Casimir bounds for Fe₈ as a singly bridged double cubane

All 8 sites are Fe³⁺ (s = 5/2). H = Σ J Sᵢ·Sⱼ over 13 bonds (model values, cm⁻¹):
J = 50 on 1–2, 1–3, 1–4, 2–3, 2–4, 3–4, 5–6, 5–7, 5–8, 6–7, 6–8, 7–8
J = 10 on 4–5
Bound E₀, the lowest of its 1,679,616 energies, by splitting H into solvable pieces.

Bounds are rounded outwards (lower ones down, upper ones up). Gaps, the slack and its shares come from the printed numbers.

If H is a sum of pieces, E₀ is at least the sum of their lowest eigenvalues. S(A) sums the spins on the sites A, so S(A)² = Σ s(s+1) + 2Σ Sᵢ·Sⱼ. Two such spins of sizes a and b, coupled to c (written a ⊗ b → c), have S(A)·S(B) = [c(c+1) − a(a+1) − b(b+1)]/2. Images are under the 72 symmetries generated by (2 3), (7 8), (6 7), (1 2) and (1 6)(2 7)(3 8)(4 5).

Minimizing each bond, E₀ ≥ −12×50×(5/2)×(5/2 + 1) − 10×(5/2)×(5/2 + 1) = −5337.5. That would need S₄·S(1,2,3,5) = −4×8.75 = −35, below its minimum −27.5.

A star is a site with some of its neighbours. A linear program shares the couplings among stars:
  5 S₄·S(1,2,3,5) ≥ −5×(5/2)×(10 + 1) = −137.5; likewise S₅·S(4,6,7,8)
  25 S₁·S(2,3,4) ≥ −25×(5/2)×(15/2 + 1) = −531.25; likewise S₂·S(1,3,4), S₃·S(1,2,4), S₆·S(5,7,8), S₇·S(5,6,8) and S₈·S(5,6,7)
  20 S₄·S(1,2,3) ≥ −20×(5/2)×(15/2 + 1) = −425; likewise S₅·S(6,7,8)
Pairs in several pieces get their full J: 2×25 = 50 on 1–2; 25 + 20 + 5 = 50 on 1–4; 2×5 = 10 on 4–5 (and pairs equivalent by symmetry). So E₀ ≥ −2×137.5 − 6×531.25 − 2×425 = −4312.5. No weights do better: ⟨Sᵢ·Sⱼ⟩ = −85/12 on 1–2, 1–3, 1–4, 2–3, 2–4, 3–4, 5–6, 5–7, 5–8, 6–7, 6–8, 7–8; −6.25 on 4–5 obeys all such inequalities at this energy. But it makes S(1,2,3,4)² = 35 + 2×(−6×85/12) = −50, below its minimum 0.

Adding triangles and tetrahedra:
  25 S(1,2,3,4)² ≥ 0; likewise S(5,6,7,8)²
  10 S₄·S₅ ≥ −10×(5/2)×(5/2 + 1) = −87.5
Subtract the squares' s(s+1) terms, 200×8.75 = 1750. So E₀ ≥ −87.5 − 1750 = −1837.5. Bicliques such as S(1,2)·S(3,4) gain nothing.

S(A)², S(B)² and S(A)·S(B) commute, so mixed pieces are solvable too, bonded or not:
  5 S₄·S(1,2,3,5) + 1.25 S(1,2,3,5)² is least at 5/2 ⊗ 5 → 5/2: 5×(−15) + 1.25×30 = −37.5 [2 images]
  45 S₄·S(1,2,3) + 22.75 S(1,2,3)² is least at 5/2 ⊗ 5/2 → 0: 45×(−8.75) + 22.75×8.75 = −194.6875 [2 images]
  −2.5 S₄·S(6,7,8) + S(6,7,8)² is least at 5/2 ⊗ 5/2 → 5: −2.5×6.25 + 8.75 = −6.875 [2 images]
Pairs in several pieces get their full J: 45.5 + 2.5 + 2 = 50 on 1–2; 45 + 5 = 50 on 1–4; 2.5 − 2.5 = 0 on 1–5; 2×5 = 10 on 4–5 (and pairs equivalent by symmetry). Subtract the squares' s(s+1) terms, 152.5×8.75 = 1334.375. So E₀ ≥ −2×37.5 − 2×194.6875 − 2×6.875 − 1334.375 = −1812.5.

Any state's mean energy bounds E₀ from above. A collinear state with 2, 3, 5, 6 down frustrates 1–4, 2–3, 5–6, 7–8 and gives −8×312.5 − 62.5 + 4×312.5 = −1312.5. In a coupled state Sᵢ acts as gᵢS(A) (projection theorem), with g = 1 at first. Joining A to B adds the energy K times the product S(A)·S(B), where K = Σ J gᵢgⱼ over the bonds between them:
  Align S(1,3) to 5: g = 1/2, inner bonds 50×6.25 = 312.5.
  Align S(2,4) to 5: g = 1/2, inner bonds 50×6.25 = 312.5.
  S₅ with S₆, 5/2 ⊗ 5/2 → 0: product (0 − 8.75 − 8.75)/2 = −8.75, K = 50, energy −437.5.
  S₇ with S₈, 5/2 ⊗ 5/2 → 0: product (0 − 8.75 − 8.75)/2 = −8.75, K = 50, energy −437.5.
  S(1,3) with S(2,4), 5 ⊗ 5 → 0: product (0 − 30 − 30)/2 = −30, K = 4×50×(1/2)×(1/2) = 50, energy −1500.
So E₀ ≤ 2×312.5 − 2×437.5 − 1500 = −1750, with S = 0.

method | certified E₀ | relative gap to −1772.7
13 bonds | ≥ −5337.5 | 201%
+ 46 stars | ≥ −4312.5 | 143%
+ 10 triangles and tetrahedra | ≥ −1837.5 | 3.7%
+ 6 bicliques | ≥ −1837.5 | 3.7%
6 pieces as above | ≥ −1812.5 | 2.2%
SDP, ⟨O†O⟩ ≥ 0 for O linear in the spins (5 moments, <0.1 s) | ≥ −1837.6 | 3.7%
SDP, O quadratic (37 moments, <0.1 s) | ≥ −1777.7 | 0.28%
collinear | ≤ −1312.5 | 26%
coupled | ≤ −1750.0 | 1.3%
matrix-product state (11 multiplets kept, S = 0, 1 s) | ≤ −1772.7 | 0

Uncertified ⟨Sᵢ·Sⱼ⟩, averaged over images, in the matrix-product state (coupled state in brackets): −2.92 (−2.92) on 1–2, −2.86 (−2.92) on 1–4, −4.05 (0.00) on 4–5. The last split's slack, −1772.7 + 1812.5 = 39.8, divides among its pieces by how far their means in that state (from unrounded correlations) exceed their minima:
piece | mean | minimum | share with images
45 S₄·S(1,2,3) + 22.75 S(1,2,3)² | −186.7 | −194.6875 | 40%
−2.5 S₄·S(6,7,8) + S(6,7,8)² | −0.9 | −6.875 | 30%
5 S₄·S(1,2,3,5) + 1.25 S(1,2,3,5)² | −31.55 | −37.5 | 30%